Testing the correlations of five spins 1

Let Cᵢⱼ = ⟨Sᵢ·Sⱼ⟩, with ħ = 1. Does any state have these values?
  (a) C₁₂ = −1, C₁₃ = −0.1, C₁₄ = −0.2, C₁₅ = 0.1, C₂₃ = −1.3, C₂₄ = 0, C₂₅ = −0.4, C₃₄ = 0.1, C₃₅ = −0.5, C₄₅ = −1.9
  (b) C₁₂ = −0.6, C₁₃ = −0.2, C₁₄ = −0.6, C₁₅ = −0.6, C₂₃ = −1.2, C₂₄ = 0.1, C₂₅ = −0.1, C₃₄ = −0.3, C₃₅ = −0.3, C₄₅ = 0.8
  (c) C₁₂ = −1.3, C₁₃ = −0.7, C₁₄ = −0.5, C₁₅ = −0.1, C₂₃ = −0.4, C₂₄ = 0, C₂₅ = −0.9, C₃₄ = −1, C₃₅ = 0.2, C₄₅ = −0.4

(a) Each lies in a pair's range, [−2, 1]. The total spin S of a group fixes Σ Sᵢ·Sⱼ over its pairs at [S(S+1) − Σ s(s+1)]/2, and two groups with largest spins a ≥ b have a scalar product of at least −b(a + 1). So sums of C have floors, which the tables test on each group of sites.

For three sites, the sum over all pairs is at least (0 − 3·2)/2, at S = 0. The sum from each site in turn to the rest, such as C₁₂ + C₁₃, is at least (−1)·3.
sites | all pairs ≥ −3 | each site with the rest ≥ −3
1 2 3 | −2.4 | −1.1, −2.3, −1.4
1 2 4 | −1.2 | −1.2, −1, −0.2
1 2 5 | −1.3 | −0.9, −1.4, −0.3
1 3 4 | −0.2 | −0.3, 0, −0.1
1 3 5 | −0.5 | 0, −0.6, −0.4
1 4 5 | −2 | −0.1, −2.1, −1.8
2 3 4 | −1.2 | −1.3, −1.2, 0.1
2 3 5 | −2.2 | −1.7, −1.8, −0.9
2 4 5 | −2.3 | −0.4, −1.9, −2.3
3 4 5 | −2.3 | −0.4, −1.8, −2.4

For four sites, the sum over all pairs is at least (0 − 4·2)/2, at S = 0. The sum from each site in turn to the rest, such as C₁₂ + C₁₃ + C₁₄, is at least (−1)·4. The three ways of splitting them into two pairs give sums such as C₁₃ + C₁₄ + C₂₃ + C₂₄, of at least (−2)·3.
sites | all pairs ≥ −4 | each site with the rest ≥ −4 | two against two ≥ −6
1 2 3 4 | −2.5 | −1.3, −2.3, −1.3, −0.1 | −1.6, −2.4, −1
1 2 3 5 | −3.2 | −1, −2.7, −1.9, −0.8 | −1.7, −2.7, −2
1 2 4 5 | −3.4 | −1.1, −1.4, −2.1, −2.2 | −0.5, −2.8, −3.5
1 3 4 5 | −2.5 | −0.2, −0.5, −2, −2.3 | −0.5, −1.8, −2.7
2 3 4 5 | −4 | −1.7, −1.7, −1.8, −2.8 | −0.8, −3.5, −3.7

For five sites, the sum over all pairs is at least (0 − 5·2)/2, at S = 0. The sum from each site in turn to the rest, such as C₁₂ + C₁₃ + C₁₄ + C₁₅, is at least (−1)·5.
sites | all pairs ≥ −5 | each site with the rest ≥ −5
1 2 3 4 5 | −5.2 | −1.2, −2.7, −1.8, −2, −2.7

So no state has them: C₁₂ + C₁₃ + C₁₄ + C₁₅ + C₂₃ + C₂₄ + C₂₅ + C₃₄ + C₃₅ + C₄₅ = −1 − 0.1 − 0.2 + 0.1 − 1.3 − 0.4 + 0.1 − 0.5 − 1.9 = −5.2 is 4.0% beyond its floor.

(b) Each lies in a pair's range, [−2, 1].

sites | all pairs ≥ −3 | each site with the rest ≥ −3
1 2 3 | −2 | −0.8, −1.8, −1.4
1 2 4 | −1.1 | −1.2, −0.5, −0.5
1 2 5 | −1.3 | −1.2, −0.7, −0.7
1 3 4 | −1.1 | −0.8, −0.5, −0.9
1 3 5 | −1.1 | −0.8, −0.5, −0.9
1 4 5 | −0.4 | −1.2, 0.2, 0.2
2 3 4 | −1.4 | −1.1, −1.5, −0.2
2 3 5 | −1.6 | −1.3, −1.5, −0.4
2 4 5 | 0.8 | 0, 0.9, 0.7
3 4 5 | 0.2 | −0.6, 0.5, 0.5

sites | all pairs ≥ −4 | each site with the rest ≥ −4 | two against two ≥ −6
1 2 3 4 | −2.8 | −1.4, −1.7, −1.7, −0.8 | −1.9, −2.7, −1
1 2 3 5 | −3 | −1.4, −1.9, −1.7, −1 | −2.1, −2.7, −1.2
1 2 4 5 | −1 | −1.8, −0.6, 0.3, 0.1 | −1.2, −0.3, −0.5
1 3 4 5 | −1.2 | −1.4, −0.8, −0.1, −0.1 | −1.8, −0.3, −0.3
2 3 4 5 | −1 | −1.2, −1.8, 0.6, 0.4 | −0.6, −0.8, −0.6

sites | all pairs ≥ −5 | each site with the rest ≥ −5
1 2 3 4 5 | −3 | −2, −1.8, −2, 0, −0.2

All pass, which alone proves nothing. They belong to the mixture of 60% (2,3)↓₁↑₄↑₅, 30% (1,2)↓₃↑₄↑₅ and 10% (1,3)↑₂↑₄↓₅, where (i,j) is a singlet and an arrow a fully polarized spin.

(c) Each lies in a pair's range, [−2, 1].

sites | all pairs ≥ −3 | each site with the rest ≥ −3
1 2 3 | −2.4 | −2, −1.7, −1.1
1 2 4 | −1.8 | −1.8, −1.3, −0.5
1 2 5 | −2.3 | −1.4, −2.2, −1
1 3 4 | −2.2 | −1.2, −1.7, −1.5
1 3 5 | −0.6 | −0.8, −0.5, 0.1
1 4 5 | −1 | −0.6, −0.9, −0.5
2 3 4 | −1.4 | −0.4, −1.4, −1
2 3 5 | −1.1 | −1.3, −0.2, −0.7
2 4 5 | −1.3 | −0.9, −0.4, −1.3
3 4 5 | −1.2 | −0.8, −1.4, −0.2

sites | all pairs ≥ −4 | each site with the rest ≥ −4 | two against two ≥ −6
1 2 3 4 | −3.9 | −2.5, −1.7, −2.1, −1.5 | −1.6, −3.2, −3
1 2 3 5 | −3.2 | −2.1, −2.6, −0.9, −0.8 | −2.1, −1.6, −2.7
1 2 4 5 | −3.2 | −1.9, −2.2, −0.9, −1.4 | −1.5, −1.8, −3.1
1 3 4 5 | −2.5 | −1.3, −1.5, −1.9, −0.3 | −1.4, −2.2, −1.4
2 3 4 5 | −2.5 | −1.3, −1.2, −1.4, −1.1 | −1.7, −2.7, −0.6

sites | all pairs ≥ −5 | each site with the rest ≥ −5
1 2 3 4 5 | −5.1 | −2.6, −2.6, −1.9, −1.9, −1.2

So no state has them: C₁₂ + C₁₃ + C₁₄ + C₁₅ + C₂₃ + C₂₄ + C₂₅ + C₃₄ + C₃₅ + C₄₅ = −1.3 − 0.7 − 0.5 − 0.1 − 0.4 − 0.9 − 1 + 0.2 − 0.4 = −5.1 is 2.0% beyond its floor.